Sharing the kinetic energy among the terms of the potential −10/√r + r² + r³

In the continuum in three dimensions, H = −∇² + V(r) (ħ = 1, mass ½), with V(r) = −10/√r + r² + r³. Bound the lowest level E for ℓ = 0, ℓ = 4 and ℓ = 6 by splitting H into three one-term problems. Errors, in brackets, are relative to the kinetic energy.

Bounds are rounded outwards (lower ones down, upper ones up), and the scaled levels ε are rounded down. Errors come from the printed numbers.

Give each term a share x of T = −∇². The lowest level of a sum is at least the sum of the lowest levels, which by scaling are 10^(4/3) ε/x^(1/3) for −10/√r, √x ε for r² and x^(3/5) ε for r³. Each ε is the level for coefficients of unit size. It depends on λ, where the centrifugal term is (λ² − ¼)/r². For r², ε = 2 + 2λ. Validated node counts bound ε from below in the other cases. The best shares make ⟨T⟩ equal in the pieces' own ground states. Next, λ²/r² can have its own shares y, so that a piece's kinetic part is proportional to x(−d²/dr² − 1/(4r²)) + yλ²/r², and its own λ is λ√(y/x). The best y make the pieces agree on ⟨1/r²⟩ too. Moments are uncertified, as is a piece's slack, which is its energy in the true state minus its lowest level. Errors are measured from the middle of the true level's interval.

For ℓ = 0, λ = 0.5, and the true level has −8.20432 < E < −8.20431, ⟨T⟩ ≈ 4.66 and ⟨1/r²⟩ ≈ 7.62. With ε = −0.438042, 3 and 3.45056, equal shares give −13.611 + 1.732 + 1.785, or E ≥ −10.10 (41%), and ⟨T⟩ ≈ 13.6, 2.60 and 3.21. Shares 0.755, 0.107 and 0.138 give −10.364 + 0.981 + 1.052, or E ≥ −8.34 (2.9%), with ⟨T⟩ ≈ 4.58, 4.59 and 4.57, and ⟨1/r²⟩ ≈ 8.11, 6.11 and 5.76. With both kinds of share:
term | x | y | own λ | ε | level | ⟨1/r²⟩ | share of slack
−10/√r | 0.67 | 0.8534 | 0.56430 | −0.422141 | −10.3936 | 7.69 | 40%
r² | 0.14 | 0.0676 | 0.34744 | 2.69487 | 1.0083 | 7.69 | 16%
r³ | 0.19 | 0.079 | 0.32241 | 2.99229 | 1.1047 | 7.69 | 44%
This sums to E ≥ −8.281 (1.6%), so y removes 43% of the error. The radial function exp(−½(r/b)²) has ⟨H⟩ ≈ 1.5/b² − 10.2277/√b + 1.5b² + 2.25676b³. At b = 0.576 that is 4.521 − 13.476 + 0.498 + 0.431, so E ≤ −8.02 (4.0%). The radial function exp(−½(r/b)^1.5) has ⟨H⟩ ≈ 0.846324/b² − 9.027453/√b + 2.77816b² + 6b³. At b = 0.426 that is 4.66356 − 13.83122 + 0.50417 + 0.46385, so E ≤ −8.1996 (0.10%).

For ℓ = 4, λ = 4.5, and the true level has 10.58947 < E < 10.58948, ⟨T⟩ ≈ 11.5 and ⟨1/r²⟩ ≈ 0.464. With ε = −0.159171, 11 and 15.5358, equal shares give −4.95 + 6.35 + 8.04, or E ≥ 9.4 (10%), and ⟨T⟩ ≈ 4.95, 9.53 and 14.5. Shares 0.177, 0.229 and 0.594 give −6.1076 + 5.2639 + 11.3659, or E ≥ 10.522 (0.59%), with ⟨T⟩ ≈ 11.5, 11.5 and 11.5, and ⟨1/r²⟩ ≈ 0.500, 0.464 and 0.455. With both kinds of share:
term | x | y | own λ | ε | level | ⟨1/r²⟩
−10/√r | 0.075 | 0.199 | 7.3301 | −0.118677 | −6.06289 | 0.463
r² | 0.23 | 0.23 | 4.5000 | 11 | 5.27541 | 0.463
r³ | 0.695 | 0.571 | 4.0789 | 14.1465 | 11.37208 | 0.464
This sums to E ≥ 10.5846 (0.042%), so y removes 93% of the error. The radial function r⁴ exp(−½(r/b)²) has ⟨H⟩ ≈ 5.5/b² − 6.72712/√b + 5.5b² + 13.7555b³. At b = 0.692 that is 11.48552 − 8.08679 + 2.63375 + 4.55821, so E ≤ 10.5907 (0.011%).

For ℓ = 6, λ = 6.5, and the true level has 18.964041 < E < 18.964042, ⟨T⟩ ≈ 15.9 and ⟨1/r²⟩ ≈ 0.324. With ε = −0.127737, 15 and 22.4001, equal shares give −3.97 + 8.66 + 11.59, or E ≥ 16.2 (17%), and ⟨T⟩ ≈ 3.97, 13.0 and 20.9. Shares 0.118, 0.223 and 0.659 give −5.6108 + 7.0834 + 17.4414, or E ≥ 18.914 (0.31%), with ⟨T⟩ ≈ 15.8, 15.9 and 15.9, and ⟨1/r²⟩ ≈ 0.343, 0.326 and 0.321. With both kinds of share:
term | x | y | own λ | ε | level | ⟨1/r²⟩
−10/√r | 0.045 | 0.129 | 11.005 | −0.0921036 | −5.57878 | 0.323
r² | 0.21 | 0.225 | 6.7281 | 15.4562 | 7.08292 | 0.324
r³ | 0.745 | 0.646 | 6.0527 | 20.8298 | 17.45737 | 0.324
This sums to E ≥ 18.9615 (0.016%), so y removes 95% of the error. The radial function r⁶ exp(−½(r/b)^2.1) has ⟨H⟩ ≈ 8.677393/b² − 6.396995/√b + 6.484282b² + 17.28459b³. At b = 0.739 that is 15.889140 − 7.441385 + 3.541203 + 6.975774, so E ≤ 18.96474 (0.0044%).